Quantum Max Cut on a graph with 6 vertices and 8 edges, with weights

On 6 qubits, hᵢⱼ = (1 − SWAPᵢⱼ)/2 projects on a singlet. Bound the top eigenvalue λ of Σ w hᵢⱼ over the 8 edges:
w = 3 on 4–5
w = 2 on 1–2, 1–3, 3–4, 3–6, 5–6
w = 1 on 2–3, 2–4

Bounds are rounded outwards (lower ones down, upper ones up). Percentages come from the printed bounds, and the share of λ that the matching achieves is rounded down.

Any state's score bounds λ from below. A maximum cut, {1,4,6} | {2,3,5}, misses 2–3, and scores 14/2 as a product state. Singlets on the matching 1–2, 3–6, 4–5 leave 1/4 on the other edges, and score 7 + 8/4 = 9.

From above, a star of d edges has Σh ≤ (d+1)/2, so the positive parts of 2⟨h⟩ − 1 form a fractional matching. Its dual, yᵢ + yⱼ ≥ w with y = 2 on {1,3,5} and 1 on {4} (0 elsewhere), gives λ ≤ (15 + 7)/2 = 11.

Squares of Hermitian operators are nonnegative, and expand by h² = h and {hᵢⱼ, hᵢₖ} = (hᵢⱼ + hᵢₖ − hⱼₖ)/2.
  (3 − 3h₁₂ − h₂₄)² = 9 − 7.5h₁₂ − 3.5h₂₄ − 1.5h₁₄, weight 39
  (9 − 3h₁₃ − 4h₃₄ − 6h₃₆)² = 81 − 30h₁₃ − 38h₃₄ − 51h₃₆ − 6h₁₄ − 9h₁₆ − 12h₄₆, weight 10
  (9 − 3h₂₄ − 4h₃₄ − 6h₄₅)² = 81 − 30h₂₄ − 38h₃₄ − 51h₄₅ − 6h₂₃ − 9h₂₅ − 12h₃₅, weight 5
  (7 − 5h₄₅ − 4h₅₆)² = 49 − 35h₄₅ − 30h₅₆ − 10h₄₆, weight 17
  (3 − 2(h₃₆ + h₅₆))² = 9 − 6(h₃₆ + h₅₆) − 2h₃₅, weight 10
  (3 − 2(h₁₂ + h₁₃ + h₂₃))² = 9 − 6(h₁₂ + h₁₃ + h₂₃), weight 45
The weighted sum is ≥ 0, with constant 39×9 + 10×81 + 5×81 + 17×49 + 10×9 + 45×9 = 2894. Dropping non-edges, each coefficient of −h should reach 285w:
  1–2: 39×7.5 + 45×6 = 562.5, short by 7.5
  1–3: 10×30 + 45×6 = 570
  2–3: 5×6 + 45×6 = 300
  2–4: 39×3.5 + 5×30 = 286.5
  3–4: 10×38 + 5×38 = 570
  3–6: 10×51 + 10×6 = 570
  4–5: 5×51 + 17×35 = 850, short by 5
  5–6: 17×30 + 10×6 = 570
Since h ≤ 1, λ ≤ (2894 + 12.5)/285 < 10.1983.

Diagonalization certifies 9.98421 ≤ λ ≤ 9.98422. Measured from the lower end, the stars are 10% off and these squares 2.1%. At level k of a hierarchy, a semidefinite program finds the best sum of squares of degree-k polynomials in Paulis or swaps:
  Pauli level 1 (15 moments): λ ≤ 13.5001, 35% off
  swap level 1 (60 moments): λ ≤ 9.98422, <0.001% off
  Pauli level 2 (60 moments): λ ≤ 9.98422, <0.001% off
  swap level 2 (75 moments, 0.2 s): λ ≤ 9.98422, <0.001% off

Total spin 3 scores 0. For each lower total spin S, the top eigenvalue, and its bound from swap level 1 with ⟨hS²⟩ = S(S+1)⟨h⟩ imposed:
  S = 2, irrep [5,1], dimension 6 − 1 = 5: x/2 ≈ 5.247, where x³ − 22x² + 152x − 328 = 0; bound 5.247
  S = 1, irrep [4,2], dimension 15 − 6 = 9: 8.444; bound 8.502
  S = 0, irrep [3,3], dimension 20 − 15 = 5: 9.984; bound 9.985
Only S = 0 has a bound reaching λ.

By the printed squares alone, the matching achieves 9/10.1983 ≥ 88.2% of λ.